Moment hierarchy for the spin-1/2 XY model on the kisrhombille lattice, J = (1, 1, 1)

Spins 1/2 with Pauli matrices X, Y, Z sit on the infinite kisrhombille lattice (the dual of the tiling 4.6.12). Its 2D cell has six sites (A, B1, B2, C1 to C3), and B1(−1,0) is B1 shifted by (−1,0) cells. Each cell's 18 bonds form three symmetry classes:
class 1, J₁ = 1: A–B1, A–B1(−1,0), A–B1(−1,1), A–B2, A–B2(0,1), A–B2(−1,1) (making a connected net)
class 2, J₂ = 1: B1–C1, B1–C2, B1–C3(1,0), B2–C1, B2–C2(0,−1), B2–C3 (making a connected net)
class 3, J₃ = 1: A–C1, A–C1(−1,1), A–C2, A–C2(−1,0), A–C3, A–C3(0,1) (making a connected net)
H = Σ J (XᵢXⱼ + YᵢYⱼ) counts each bond once. Bound the ground-state energy per site, e.

Bounds and proved ranges are rounded outwards (lower ends down, upper ends up), and a tiny safety margin can shift even round values. Gaps and percentages come from the printed numbers.

Let t₁, t₂, t₃ be the means of ⟨XX + YY⟩ over each class. Then e = t₁ + t₂ + t₃. Averaged over spin rotations about z, a bond has ⟨XX⟩ = ⟨YY⟩ = t/2. Squares give a first bound. Products are symmetrized, so that anticommuting strings cancel, and a string outside H is bounded by ±1.
Call A site 0 and B1, B2, B1(−1,0), B2(0,1), B1(−1,1), B2(−1,1), C1, C2, C3, C2(−1,0), C3(0,1), C1(−1,1) sites 1 to 12, with T₁ = X₀X₁+X₀X₂+X₀X₃+X₀X₄+X₀X₅+X₀X₆+Y₀Y₁+Y₀Y₂+Y₀Y₃+Y₀Y₄+Y₀Y₅+Y₀Y₆ and T₂ = X₀X₇+X₀X₈+X₀X₉+X₀X₁₀+X₀X₁₁+X₀X₁₂+Y₀Y₇+Y₀Y₈+Y₀Y₉+Y₀Y₁₀+Y₀Y₁₁+Y₀Y₁₂. For V = 11.1 + T₁ + 0.4 T₂,
  0 ≤ V² = 123.21 + 22.2 T₁ + 8.88 T₂ + T₁² + 0.8 T₁T₂ + 0.16 T₂².
On average T₁ = 6t₁, T₂ = 6t₃, T₁² ≤ 84, T₁T₂ ≤ 48 + 12t₂ and T₂² ≤ 84, so 133.2 t₁ + 9.6 t₂ + 53.28 t₃ ≥ −259.05.
Call B1 site 0 and A, A(1,0), A(1,−1), C1, C2, C3(1,0) sites 1 to 6, with T₁ = X₀X₁+X₀X₂+X₀X₃+Y₀Y₁+Y₀Y₂+Y₀Y₃ and T₂ = X₀X₄+X₀X₅+X₀X₆+Y₀Y₄+Y₀Y₅+Y₀Y₆. For V = 5.4 + T₁ + 0.5 T₂,
  0 ≤ V² = 29.16 + 10.8 T₁ + 5.4 T₂ + T₁² + T₁T₂ + 0.25 T₂².
On average T₁ = 3t₁, T₂ = 3t₂, T₁² ≤ 24, T₁T₂ ≤ 6 + 6t₃ and T₂² ≤ 24, so 32.4 t₁ + 16.2 t₂ + 6t₃ ≥ −65.16.
Call C1 site 0 and B1, B2, A, A(1,−1) sites 1 to 4, with T₁ = X₀X₁+X₀X₂+Y₀Y₁+Y₀Y₂ and T₂ = X₀X₃+X₀X₄+Y₀Y₃+Y₀Y₄. For V = 3.3 + 0.9 T₁ + T₂,
  0 ≤ V² = 10.89 + 5.94 T₁ + 6.6 T₂ + 0.81 T₁² + 1.8 T₁T₂ + T₂².
On average T₁ = 2t₂, T₂ = 2t₃, T₁² ≤ 12, T₁T₂ = 4t₁ and T₂² ≤ 12, so 7.2 t₁ + 11.88 t₂ + 13.2 t₃ ≥ −32.61.
Multiplying by 1781/2000000, 0.01242 and 0.06652 and adding gives e ≥ −3.20919 + R, with the remainder R = 0.00004 t₁ − 0.00002 t₂ − 0.00003 t₃ (rounded away from zero). Since t₁ ≥ −2, t₂ ≤ 2 and t₃ ≤ 2, R ≥ −0.00018. So e ≥ −3.2094.

Any state bounds e from above. These repeat a unit along the given cell vectors, perhaps with commuting or disjoint gates on top, so that interval arithmetic can evaluate them on the infinite lattice.
optimized unit | repeated by | e ≤
six unentangled spins | (1,0) (0,1) | −1.5 + 10⁻⁶
six spins with 18 commuting gates exp(−iθSᶻSᶻ), one a bond, in local axes | (1,0) (0,1) | −1.5786
one 16-site and one 2-site cluster | (1,1) (1,−2) | −1.5622
one 12-site cluster joined by three 4-site gates | (1,0) (1,−2) | −1.5924

The matrix ⟨P†Q⟩ over any list of operators is positive semidefinite in every state. A ground state averaged over symmetries keeps its energy, so entries can be equated under translations and 12 point operations, and many vanish or coincide by spin symmetries and time reversal. Optimizing over the remaining entries, or moments, is a semidefinite program, whose dual certificate is verified in interval arithmetic. Lists are centred on A, B1 and C1, with 1 included, and reach is the sum of an operator's sites' distances from the centre, in bonds. For example, with A, B1, C1, B2 as sites 0 to 3, the matrix's real part includes
P \ Q | X₀ | X₁ | X₂ | iZ₀Y₂ | iZ₀Y₃
X₀ | 1 | (1/2)t₁ | (1/2)t₃ | (1/2)t₃ | (1/2)t₁
X₁ | (1/2)t₁ | 1 | (1/2)t₂ | 0 | 0
X₂ | (1/2)t₃ | (1/2)t₂ | 1 | −⟨Z₀Z₂⟩ | 0
iZ₀Y₂ | (1/2)t₃ | 0 | −⟨Z₀Z₂⟩ | 1 | (1/2)t₂
iZ₀Y₃ | (1/2)t₁ | 0 | 0 | (1/2)t₂ | 1

rung | operators added (how many at each centre) | moments | e ≥ | relative gap to −1.5924 | uncertified t₁, t₂, t₃ | seconds
1 | X, Y, Z to reach 1 (39+21+15); H's own bond strings to reach 1 (24+12+8) | 26 | −2.3424 | 47% | −0.78, −0.78, −0.78 | <0.1
2 | X, Y, Z to reach 3 (183+147+147); H's own bond strings to reach 4 (120+132+112) | 454 | −2.0001 | 26% | −0.67, −0.67, −0.67 | 0.8
3 | other Pauli strings on bonds to reach 3 (336+294+224) | 1348 | −1.8112 | 14% | −0.45, −0.77, −0.59 | 3
4 | X, Y, Z to reach 6 (543+597+567); H's own bond strings to reach 6 (288+252+248); other Pauli strings on bonds to reach 6 (1008+882+868) | 4424 | −1.8062 | 13% | −0.44, −0.77, −0.60 | 86

Starting from rung 3's −1.8112, each group of operators is either dropped or extended by one shell, and the extensions' gains were used to choose rung 4:
operators | e ≥ if dropped | next reach (how many) | moments | e ≥ if extended
X, Y, Z | −1.9345 | 4 (255+291+267) | 1438 | −1.8093
H's own bond strings | −1.8825 | 5 (216+216+192) | 1725 | −1.8112
other Pauli strings on bonds | −2.0001 | 4 (420+462+392) | 1768 | −1.8110
Dropping other Pauli strings on bonds costs most, 0.1889 or 86% of that rung's gap. Of the extensions that were run, that of X, Y, Z gains most, 0.0019 or 0.87% of that rung's gap.

Rung 4 raises the −3.2094 worked out above to −1.8062, with a separate certificate that isn't printed. So −1.8062 ≤ e ≤ −1.5924, which is 0.0924 to 0.3062 below the unentangled state's −1.5. Minimizing and maximizing a mean under rung 3 and e ≤ −1.5924 bounds it too.
symmetry-averaged mean | rung 4, uncertified | best trial state | proved range
t₁ | −0.439 | −0.389 | −1.033 to 0.466
t₂ | −0.767 | −0.705 | −1.195 to 0.187
t₃ | −0.599 | −0.498 | −1.068 to 0.339
XX on A–C1(−1,0) (2 steps) | −0.197 | not run | −0.595 to 0.548
XX on A–A(1,0) (2 steps) | 0.403 | not run | −0.258 to 0.860
XX on A–B1(0,1) (3 steps) | −0.195 | not run | −0.677 to 0.462
XX on A–C1(1,0) (3 steps) | −0.202 | not run | not run
XX on A–A(1,1) (4 steps) | 0.351 | not run | not run

At other values of J₂, rung 3 and a state with commuting gates, its repeating unit and angles chosen afresh for each row, give these bounds, beside the rung's uncertified means:
J₂ | e ≥ | e ≤ | relative gap | t₁ | t₂ | t₃ | XX on A–C1(−1,0)
0.25 | −1.8849 | −1.8319 | 2.9% | −1.05 | 0.87 | −1.05 | −0.48
0.5 | −1.7023 | −1.6006 | 6.4% | −0.96 | 0.50 | −0.99 | −0.43
0.75 | −1.6741 | −1.4733 | 14% | −0.71 | −0.26 | −0.77 | −0.31
1.25 | −2.0337 | −1.7668 | 15% | −0.29 | −0.97 | −0.53 | −0.16
1.5 | −2.2884 | −1.9920 | 15% | −0.21 | −1.06 | −0.50 | −0.15
2 | −2.8366 | −2.4958 | 14% | −0.13 | −1.13 | −0.46 | −0.15